A stack of four layers of electrons

Fermions with the Coulomb interaction fill parallel planes, each with density 1/(πr_s²) and a neutralizing background in that plane, with no tunnelling. In Hartree units, we bound the ground-state energy per particle, ε, for d = 15, 40 and 100.

Layer | Height z | Charge | r_s | Flavours | Principal masses
1 | 0 | −1 | 50 | 1 | 1, 5
2 | d | −1 | 30 | 6 | 1, 9
3 | 2d | −1 | 30 | 1 | 5, 45
4 | 4d | −1 | 60 | 4 | 1

Bounds on ε are rounded outwards (lower ones down, upper ones up). Gaps and the trial's gain come from the printed numbers.

A layer with ν flavours has kinetic energy at least t = 1/(ν m r_s²), and its Fermi sea has the exchange energy −8/(3π√ν r_s), with m the masses' geometric mean and exchange reduced by the ellipse. From above, each layer is independently a sea, a polarized sea or a crystal (a polarized determinant of Gaussians on a triangular lattice). Let x be its share of the particles.

Layer | Share x | t | Exchange | Best state | Kinetic | Potential
1 | 36/261 | 0.000179 | −0.0163 | crystal | 0.00108 | −0.02119
2 | 100/261 | 0.0000617 | −0.0107 | crystal | 0.00202 | −0.03470
3 | 100/261 | 0.0000741 | −0.0263 | crystal | 0.000890 | −0.03592
4 | 25/261 | 0.0000694 | −0.00707 | crystal | 0.00106 | −0.01751
So Σxt = 0.000083 and ε ≤ −0.0302.

From below (Onsager, Lieb–Narnhofer), smear each charge of layer i, and its background, over a ball of radius Rᵢ, and let zᵢⱼ be the layers' distances. By Newton's theorem that can only lower repulsion. The smeared energy is positive, once the self-energies 3x/(5R) are added. A sheet's potential is −2πn|z|, so unsmearing the backgrounds costs xᵢ⟨|zᵢⱼ + h − h′| − zᵢⱼ⟩/r_s,j² for each ordered pair of layers, h and h′ being heights in their balls. Within a layer that's 18xR/(35r_s²). For hollow shells 3/5 and 18/35 become 1/2 and 2/3.

d = 15 | 1 | 2 | 3 | 4
R | 29 | 24 | 24 | 39
R/r_s | 0.58 | 0.80 | 0.80 | 0.65
self-energy | 0.002854 | 0.009579 | 0.009579 | 0.001474
own background | 0.000823 | 0.005255 | 0.005255 | 0.000534
The overlap 2–3 (24 + 24 > 15) costs 0.002210, 1–2 (29 + 24 > 15) costs 0.001066, 3–4 (24 + 39 > 30) costs 0.000234, 1–3 (29 + 24 > 30) costs 0.000111 and 2–4 (24 + 39 > 45) costs 0.000014. The remaining overlap 1–4 costs less than 0.000001. So ε ≥ 0.000083 − 0.023486 − 0.011867 − 0.003636, which certifies −0.0390.

d = 40 | 1 | 2 | 3 | 4
R | 42 | 30 | 31 | 64
R/r_s | 0.84 | 1.0 | 1.0 | 1.1
self-energy | 0.001970 | 0.007663 | 0.007416 | 0.000898
own background | 0.001192 | 0.006568 | 0.006787 | 0.000876
The overlap 1–2 (42 + 30 > 40) costs 0.000174, 2–3 (30 + 31 > 40) costs 0.000118 and 3–4 (31 + 64 > 80) costs 0.000001. So ε ≥ 0.000083 − 0.017947 − 0.015423 − 0.000293, which certifies −0.0336.

d = 100 | 1 | 2 | 3 | 4
R | 54 | 32 | 32 | 65
R/r_s | 1.1 | 1.1 | 1.1 | 1.1
self-energy | 0.001533 | 0.007184 | 0.007184 | 0.000884
own background | 0.001532 | 0.007006 | 0.007006 | 0.000889
No two layers' balls overlap. So ε ≥ 0.000083 − 0.016785 − 0.016433, which certifies −0.0332.

ε ≥ | d = 15 | d = 40 | d = 100
equal shells | −0.0413 (R = 20) | −0.0356 (R = 26) | −0.0352 (R = 28)
unequal shells | −0.0407 | −0.0349 | −0.0345
unequal balls | −0.0390 | −0.0336 | −0.0332
best gap/0.0303, the trial's gain over Σxt | 29% | 11% | 9.9%